# Second-order perturbation theory made rigorous with dressed annihilators: one Se–H σ bond and two lone pairs of methaneselenol

Methaneselenol (CH₄Se, SMILES C[SeH]). Bond lengths in Å: Se–H6 1.45. We keep 6 electrons in 4 localized RHF/def2-SVP orbitals, and freeze the other 38. Filled in the mean field: 1 = σ(Se–H6), 2 = sp(Se), 3 = p(Se). Empty: 4 = σ*(Se–H6).

H = Σ h_pq E_pq + ½ Σ (pq|rs) (E_pq E_rs − δ_qr E_ps), where E_pq = a†_p↑ a_q↑ + a†_p↓ a_q↓. It is defined by these rounded integrals, in millihartree, with h_pq = h_qp and (pq|rs) = (qp|rs) = (rs|pq). Any others are zero.
h11 = −2589, h22 = −2575, h33 = −2206, h44 = −1904, h12 = −212, h14 = −152, h24 = −108
(11|11) = 598, (11|22) = 333, (11|33) = 356, (11|44) = 511, (22|22) = 524, (22|33) = 414, (22|44) = 358, (33|33) = 423, (33|44) = 350, (44|44) = 489
(12|12) = 18, (13|13) = 23, (14|14) = 124, (23|23) = 77, (24|24) = 45, (34|34) = 19
(11|12) = 32, (11|14) = −65, (11|24) = 65, (22|12) = 3, (22|14) = 74, (22|24) = −20, (33|12) = 18, (33|14) = 56, (33|24) = 13, (44|12) = 15, (44|14) = −63, (44|24) = 39
(12|14) = 13, (12|24) = 25, (13|23) = 19, (13|34) = 17, (14|24) = −14, (23|34) = 15

Proved bounds are rounded outwards, and the gaps between them come from the printed numbers. Means, estimates and other approximate numbers below are rounded one at a time, so a list of them can miss its exact total in the last digit, and one that shows as zero may just be small.

The aim is to bound the lowest energy E of 6 electrons from below. The plan, which follows Hastings, is to square operators that annihilate the ground state to first order in the repulsion. Write E12 for E_pq with p = 1 and q = 2, n1 = E11, T12 = E12 + E21, a1 = a_1↑ and |A|² = A†A.

## Normal order about the mean field

The mean-field determinant Φ = |2220⟩ has the energy −9019, which is worked out below. Let i and j run over its filled orbitals and a and b over its empty ones, and count holes and excited electrons by x1 = 2 − n1, x2 = 2 − n2, x3 = 2 − n3 and x4 = n4. Then
H = −9019 + F + V + V† + W,
where V = ½ Σ (ia|jb) E_ai E_bj excites two electrons:
V = 62 E41² − 14 E41E42 + 22.5 E42² + 9.5 E43²
W is the rest of the repulsion, written with operators X_pq (p ≤ q) that give zero on Φ: the de-excitations E_ia, the T_ij and T_ab, and δn_p, which is n_p less its value in Φ. It is Σ (pq|rs) X_pq† X_rs, with a factor ½ on each term in which neither X is a de-excitation. That leaves a one-electron operator F. It is the Fock operator, measured from Φ,
654 x1 + 652 x2 + 343 x3 + 346 x4 − 160 T12 + T14
less the self-repulsion that W gives to a single hole or excited electron, which is ½ Σ_k (ik|kj) or ½ Σ_c (ac|cb), summed over the orbitals on its own side:
F = 334.5 x1 + 342.5 x2 + 81.5 x3 + 101.5 x4 − 133 T12 + T14

## A trial state

H is small enough to diagonalize numerically, so we use the ground state and its energy to choose a short trial state, allowing up to seven configurations and 26 determinants in all. For an upper bound, mix these configurations, where |↑↓22⟩ means a†_1↑ a†_2↓ a†_3↑ a†_3↓ a†_4↑ a†_4↓ acting on the vacuum, and so on:
φ1 = |2220⟩
φ2 = |0222⟩
φ3 = |↑↓22⟩ − |↓↑22⟩
φ4 = |2022⟩
The determinant |2220⟩ has the energy −2·2589 − 2·2575 − 2·2206 + 598 + 524 + 423 + 4·333 + 4·356 + 4·414 − 2·18 − 2·23 − 2·77 = −9019. By the Slater–Condon rules, the lower triangle of ⟨φi|H + 9019|φj⟩ is
φ1: 0
φ2: 124, 1291
φ3: 28, −296, 2538
φ4: 45, 18, −238, 1667
Take ψ = 100 φ1 − 10 φ2 − 3 φ3 − 3 φ4. Then ⟨ψ|H + 9019|ψ⟩ = −145819 and ⟨ψ|ψ⟩ = 10127, so E ≤ −9019 − 145819/10127 ≤ −9033.3.

For comparison, second-order perturbation theory lowers the energy by Σ (ia|jb)(2 (ia|jb) − (ib|ja))/(ε_a + ε_b − ε_i − ε_j). With the diagonal of the Fock matrix as ε, and one term for each set of orbitals, that is 15376/2000 + 392/1998 + 2025/1996 + 361/1378 ≈ 9.2. It is an estimate, and not a bound in either direction.

## Dropping the rest of the repulsion

W gives zero on Φ, so dropping it costs nothing at first order. But it has to be nonnegative, and the factor ½, or the rounding of the integrals, can spoil that. Here T12² has the coefficient 9, |E24|² has 45 and each of their cross terms 25, whose square is more than the product. Add a little of some |X|², and pay for that out of F, using |E_ia|² ≤ x_i + x_a, δn_p² ≤ 2 x_p, and T_pq² ≤ 2 x_p + 2 x_q for two filled or two empty orbitals. Where W has some to spare, it can give to F instead, because an integer q has q² ≥ ±q. We tune these amounts numerically for the best bound, together with the weights of the squares in the next section.

Since the δn add up to zero, δn4 can be eliminated, and an exact Cholesky factorization of the coefficients then shows that
W + 36 δn2² + 31 δn3² + 3 δn4² + 6 T12² + 4 T13² + 19|E14|² + 17|E24|² + 2|E34|² − 18 δn1² ≥ 0.
The terms after W are at most 21 x1 + 101 x2 + 72 x3 + 44 x4, which comes out of F.

## Dressing the annihilators

To first order the ground state is (1 − ½ Σ t_iajb E_ai E_bj) Φ, for some amplitudes t. To that order it is annihilated by a_a + θ_a and by a_i† + θ_i, where
θ_a = Σ t_iajb a_i E_bj (summed over i, j, b) and θ_i = −Σ t_iajb a_a† E_bj (summed over a, j, b).
Square each of these with a weight w_p, and add its partner w_p |θ_p†|², and the same for spin down. The squares contain w_p x_p, which comes out of F. Their cross terms add up to exactly V + V† if
t_iajb = (ia|jb)/(w_i + w_a + w_j + w_b).
What remains is the anticommutator w_p (θ†θ + θθ†), in which the partner has cancelled the terms with six fermion operators. To bound it, expand θ = Σ c_m m, where each m is a different product of three operators that create holes or excited electrons. Each m†m + mm† is at most 1. If m and m′ have no factor in common, m† anticommutes with m′. If they share one or two factors, their cross terms are at most ½ |c c′| or |c c′| times the number of holes and excited electrons in the spin orbitals that they don't share.

The constants add up to the second-order formula with w_a in place of ε_a and −w_i in place of ε_i, so the weights should be as large as F allows. Its coefficients of x, after paying for W, are (313.5, 241.5, 9.5, 57.5). There are as many holes as excited electrons, so a chemical potential can move any amount from one side to the other. Only the sums w_i + w_a matter, and the tightest limit is about w3 + w4 ≤ 67. It can be worth exceeding a limit, but then the leftover one-electron operator goes negative, and that is paid for below. To avoid that, some must also be kept back for the cross terms, and a term b T_pq between two filled or two empty orbitals needs the amounts kept back from them to have a product of about b² or more. We alternate between tuning and adjusting what is kept back for the cross terms, and stop after three adjustments. Tuning the weights numerically, together with the changes to W, gives
w1 = 224, w2 = 87, w3 = 32, w4 = 32
The second-order formula then gives 15376/512 + 392/375 + 2025/238 + 361/128 ≈ 42.4.
With Σ for the sum over the two spins, and rounding up,
θ1 = −(124/512) a4†E41 + (14/375) a4†E42
224 Σ (θ1†θ1 + θ1θ1†) ≤ 27 + 2.1 x1 + 2.1 x2
θ2 = (14/375) a4†E41 − (45/238) a4†E42
87 Σ (θ2†θ2 + θ2θ2†) ≤ 6.5 + 0.7 x1 + 0.7 x2
θ3 = −(19/128) a4†E43
32 Σ (θ3†θ3 + θ3θ3†) ≤ 1.5
θ4 = (124/512) a1E41 − (14/375) a1E42 − (14/375) a2E41 + (45/238) a2E42 + (19/128) a3E43
32 Σ (θ4†θ4 + θ4θ4†) ≤ 7.7 + 3.9 x1 + 3.7 x2 + 2.5 x3

Subtracting all this leaves the one-electron operator
82.8 x1 + 148 x2 − 25 x3 + 25.5 x4 − 133 T12 + T14
It is zero in Φ. Filling the lowest eigenvectors of its matrix, with their eigenvalues bounded in exact arithmetic, shows that it is never below −0.4. Hence
E ≥ −9019 − 27 − 6.5 − 1.5 − 7.7 − 0.4 = −9062.1

The lower bound is at most 28.8 below the upper bound. Evaluating each nonnegative part in ψ shows where that slack lies.

| part | slack |
| --- | --- |
| the squares of the dressed operators | 19.0 |
| their partners | 0.4 |
| the bounds on the anticommutators | 0.6 |
| the dropped W, and the bounds on the terms added to it | 7.4 |
| the leftover one-electron operator | 1.3 |
| rounding of the total and of the rows above | 0.1 |

We also tried keeping parts of |E14|² and |E24|² back from W and dressing them too, but tuning showed that little or nothing is worth keeping, so we stay with the simpler proof. For such a try we roughly estimate each de-excitation's gain, and take up to four, in the order of their orbitals, from those whose estimates are over 8% of the largest.

## Result

So −9062.1 ≤ E ≤ −9033.3 is proved for this Hamiltonian. The window is 28.8 millihartree wide, against the 14.3 by which the upper bound lies below the mean-field determinant. Diagonalizing in floating point gives E ≈ −9033.8, which isn't part of the proof.

# The same method for the π electrons of the molecule C=C(S)CF with its C4–F bond stretched to 2.15 Å

The molecule C₃H₅FS (SMILES C=C(S)CF, with its heavy atoms numbered from the left), with its C4–F bond stretched from 1.37 to 2.15 Å. Bond lengths in Å: C1–C2 1.32. We keep 6 electrons in 4 localized RHF/6-31G* orbitals, and freeze the other 42. Filled in the mean field: 1 = p(F), 2 = π(C1–C2), 3 = p(S). Empty: 4 = π*(C1–C2).

H = Σ h_pq E_pq + ½ Σ (pq|rs) (E_pq E_rs − δ_qr E_ps), where E_pq = a†_p↑ a_q↑ + a†_p↓ a_q↓. It is defined by these rounded integrals, in millihartree, with h_pq = h_qp and (pq|rs) = (qp|rs) = (rs|pq). Any others are zero.
h11 = −1958, h22 = −1673, h33 = −1551, h44 = −1343, h12 = 1, h13 = 1, h14 = 2, h23 = −74, h24 = 96, h34 = 30
(11|11) = 891, (11|22) = 167, (11|33) = 112, (11|44) = 164, (22|22) = 463, (22|33) = 227, (22|44) = 466, (33|33) = 460, (33|44) = 235, (44|44) = 495
(23|23) = 5, (24|24) = 135, (34|34) = 14
(11|12) = −1, (11|13) = 1, (11|14) = −6, (11|24) = −3, (11|34) = −8, (22|12) = −1, (22|14) = 2, (22|23) = 1, (22|24) = −11, (22|34) = −36, (33|12) = −1, (33|14) = 1, (33|23) = 10, (33|24) = −39, (33|34) = 38, (44|12) = −1, (44|14) = 2, (44|24) = −5, (44|34) = −38
(12|24) = 1, (14|24) = −1, (23|24) = −21, (24|34) = −6

The aim is to bound the lowest energy E of 6 electrons from below.

## Normal order about the mean field

The mean-field determinant Φ = |2220⟩ has the energy −6536, which is worked out below. Let i and j run over its filled orbitals and a and b over its empty ones, and count holes and excited electrons by x1 = 2 − n1, x2 = 2 − n2, x3 = 2 − n3 and x4 = n4. Then
H = −6536 + F + V + V† + W,
where V = ½ Σ (ia|jb) E_ai E_bj excites two electrons:
V = −E41E42 + 67.5 E42² − 6 E42E43 + 7 E43²
W is the rest of the repulsion, written with operators X_pq (p ≤ q) that give zero on Φ: the de-excitations E_ia, the T_ij and T_ab, and δn_p, which is n_p less its value in Φ. That leaves a one-electron operator F. It is the Fock operator, measured from Φ,
509 x1 + 427 x2 + 418 x3 + 238 x4 − 3 T12 + 2 T13 + T14 − 63 T23 + T24 + T34
less the self-repulsion that W gives to a single hole or excited electron, which is ½ Σ_k (ik|kj) or ½ Σ_c (ac|cb), summed over the orbitals on its own side:
F = 63.5 x1 + 193 x2 + 185.5 x3 − 9.5 x4 − 4 T12 + 2.5 T13 + T14 − 57.5 T23 + T24 + T34

## A trial state

H is small enough to diagonalize numerically, so we use the ground state and its energy to choose a short trial state, allowing up to seven configurations and 26 determinants in all. For an upper bound, mix these configurations, where |2↑↓2⟩ means a†_1↑ a†_1↓ a†_2↑ a†_3↓ a†_4↑ a†_4↓ acting on the vacuum, and so on:
φ1 = |2220⟩
φ2 = |2022⟩
φ3 = |2↑↓2⟩ − |2↓↑2⟩
The determinant |2220⟩ has the energy −2·1958 − 2·1673 − 2·1551 + 891 + 463 + 460 + 4·167 + 4·112 + 4·227 − 2·5 = −6536. By the Slater–Condon rules, the lower triangle of ⟨φi|H + 6536|φj⟩ is
φ1: 0
φ2: 135, 694
φ3: 12, −116, 1590
Take ψ = 50 φ1 − 10 φ2 − φ3. Then ⟨ψ|H + 6536|ψ⟩ = −67530 and ⟨ψ|ψ⟩ = 2602, so E ≤ −6536 − 67530/2602 ≤ −6561.9.

For comparison, second-order perturbation theory lowers the energy by Σ (ia|jb)(2 (ia|jb) − (ib|ja))/(ε_a + ε_b − ε_i − ε_j). With the diagonal of the Fock matrix as ε, and one term for each set of orbitals, that is 2/1412 + 18225/1330 + 72/1321 + 196/1312 ≈ 13.9.

## Dropping the rest of the repulsion

W gives zero on Φ, so dropping it costs nothing at first order. But it has to be nonnegative, and the factor ½, or the rounding of the integrals, can spoil that. Here T23² has the coefficient 2.5, |E24|² has 135 and each of their cross terms −21, whose square is more than the product. Add a little of some |X|², and pay for that out of F, using |E_ia|² ≤ x_i + x_a, δn_p² ≤ 2 x_p, and T_pq² ≤ 2 x_p + 2 x_q for two filled or two empty orbitals. Where W has some to spare, it can give to F instead, because an integer q has q² ≥ ±q.

Since the δn add up to zero, δn4 can be eliminated, and an exact Cholesky factorization of the coefficients then shows that
W + T12² + T13² + |E14|² + 2 T23² + 15|E34|² − 6 δn2² − 22 δn3² − 5 δn4² ≥ 0.
The terms after W are at most 5 x1 − x3 + 11 x4, which comes out of F.

## Dressing the annihilators

The constants add up to the second-order formula with w_a in place of ε_a and −w_i in place of ε_i, so the weights should be as large as F allows. Its coefficients of x, after paying for W, are (58.5, 193, 186.5, −20.5). Only the sums w_i + w_a matter, and the tightest limit is about w1 + w4 ≤ 38. It can be worth exceeding a limit, but then the leftover one-electron operator goes negative, and that is paid for below. Tuning the weights numerically, together with the changes to W, gives
w1 = 1, w2 = 142, w3 = 34, w4 = 1
The second-order formula then gives 2/145 + 18225/286 + 72/178 + 196/70 ≈ 66.9.
With Σ for the sum over the two spins, and rounding up,
θ1 = (1/145) a4†E42
1 Σ (θ1†θ1 + θ1θ1†) ≤ 0.1
θ2 = (1/145) a4†E41 − (135/286) a4†E42 + (6/178) a4†E43
142 Σ (θ2†θ2 + θ2θ2†) ≤ 63.7 + 0.5 x1 + 2.8 x2 + 2.3 x3
θ3 = (6/178) a4†E42 − (14/70) a4†E43
34 Σ (θ3†θ3 + θ3θ3†) ≤ 2.8 + 0.3 x2 + 0.3 x3
θ4 = −(1/145) a1E42 − (1/145) a2E41 + (135/286) a2E42 − (6/178) a2E43 − (6/178) a3E42 + (14/70) a3E43
1 Σ (θ4†θ4 + θ4θ4†) ≤ 0.6 + 0.1 x1 + 0.2 x2 + 0.2 x3

Subtracting all this leaves the one-electron operator
56.9 x1 + 47.7 x2 + 149.7 x3 − 21.5 x4 − 4 T12 + 2.5 T13 + T14 − 57.5 T23 + T24 + T34
It is zero in Φ. Filling the lowest eigenvectors of its matrix, with their eigenvalues bounded in exact arithmetic, shows that it is never below −1.1. Hence
E ≥ −6536 − 0.1 − 63.7 − 2.8 − 0.6 − 1.1 = −6604.3

The lower bound is at most 42.4 below the upper bound.

| part | slack |
| --- | --- |
| the squares of the dressed operators | 23.1 |
| their partners | 2.5 |
| the bounds on the anticommutators | 0.6 |
| the dropped W, and the bounds on the terms added to it | 13.8 |
| the leftover one-electron operator | 2.3 |
| rounding of the total and of the rows above | 0.1 |

## Dressing the de-excitations too

The squares would vanish on the ground state, to first order, if their amplitudes were right. But moving the pair from 2 to 4 has t ≈ 0.47, against 0.20 in ψ, because its denominator is too small. The dropped W contains (ia|ia) |E_ia|², which repels the state in which both electrons have moved from i to a. So keep a part k |E_ia|² back from W, and dress it as well. Between the occupations (2, 0) and (0, 2) of i and a, |E_ia|² + t (E_ai² + E_ia²) + 2t² is at least the square 2 (t, 1)ᵀ(t, 1), and elsewhere it is nonnegative. That adds 2k to the denominator D = 2 w_i + 2 w_a of this one amplitude. If all of K = (ia|ia) could be kept, the gain would be K²/D − K²/(D + 2K).

| i → a | K | D | estimated gain |
| --- | --- | --- | --- |
| 2 → 4 | 135 | 286 | 30.9 |
| 3 → 4 | 14 | 70 | 0.8 |

But the more is kept, the more it costs to keep the rest of W nonnegative. In this step we consider only the de-excitations whose estimated gains are over 8% of the largest, and at most the first four of those. Try it for 2 → 4. Tuning everything again gives k = 84 for 2 → 4.

Since the δn add up to zero, δn4 can be eliminated, and an exact Cholesky factorization of the coefficients then shows that
W − 84|E24|² + T12² + T13² + 2|E14|² + 9 T23² + 15|E34|² − 9 δn2² − 25(δn2 + δn4)² ≥ 0.
Use (δn2 + δn4)² ≥ −x2 + x4. Apart from those kept back, the terms after W are at most 6 x1 + 36 x2 + 35 x3 − 8 x4, which comes out of F.

The weights from the same tuning are
w1 = 4, w2 = 115, w3 = 37, w4 = 4
for which the second-order formula gives 2/127 + 18225/406 + 72/160 + 196/82 ≈ 47.7.
With the new denominators in the θ,
4 Σ (θ1†θ1 + θ1θ1†) ≤ 0.1
115 Σ (θ2†θ2 + θ2θ2†) ≤ 25.8 + 0.4 x1 + 1.8 x2 + 1.5 x3
37 Σ (θ3†θ3 + θ3θ3†) ≤ 2.3 + 0.3 x2 + 0.3 x3
4 Σ (θ4†θ4 + θ4θ4†) ≤ 1.2 + 0.1 x1 + 0.5 x2 + 0.4 x3
84 (|E24|² + (135/406)(E42² + E24²)) ≥ −18.6

Subtracting all this leaves the one-electron operator
53 x1 + 39.4 x2 + 111.3 x3 − 5.5 x4 − 4 T12 + 2.5 T13 + T14 − 57.5 T23 + T24 + T34
It is zero in Φ. Filling the lowest eigenvectors of its matrix, with their eigenvalues bounded in exact arithmetic, shows that it is never below −0.2. Hence
E ≥ −6536 − 0.1 − 25.8 − 2.3 − 1.2 − 18.6 − 0.2 = −6584.2

The lower bound is at most 22.3 below the upper bound.

| part | slack |
| --- | --- |
| the squares of the dressed operators | 6.4 |
| their partners | 1.1 |
| the bounds on the anticommutators | 0.5 |
| the dressed E24 | 3.7 |
| the dropped W, and the bounds on the terms added to it | 8.6 |
| the leftover one-electron operator | 2.0 |

## Result

So −6584.2 ≤ E ≤ −6561.9 is proved for this Hamiltonian. The window is 22.3 millihartree wide, against the 25.9 by which the upper bound lies below the mean-field determinant. Diagonalizing in floating point gives E ≈ −6562.2, which isn't part of the proof.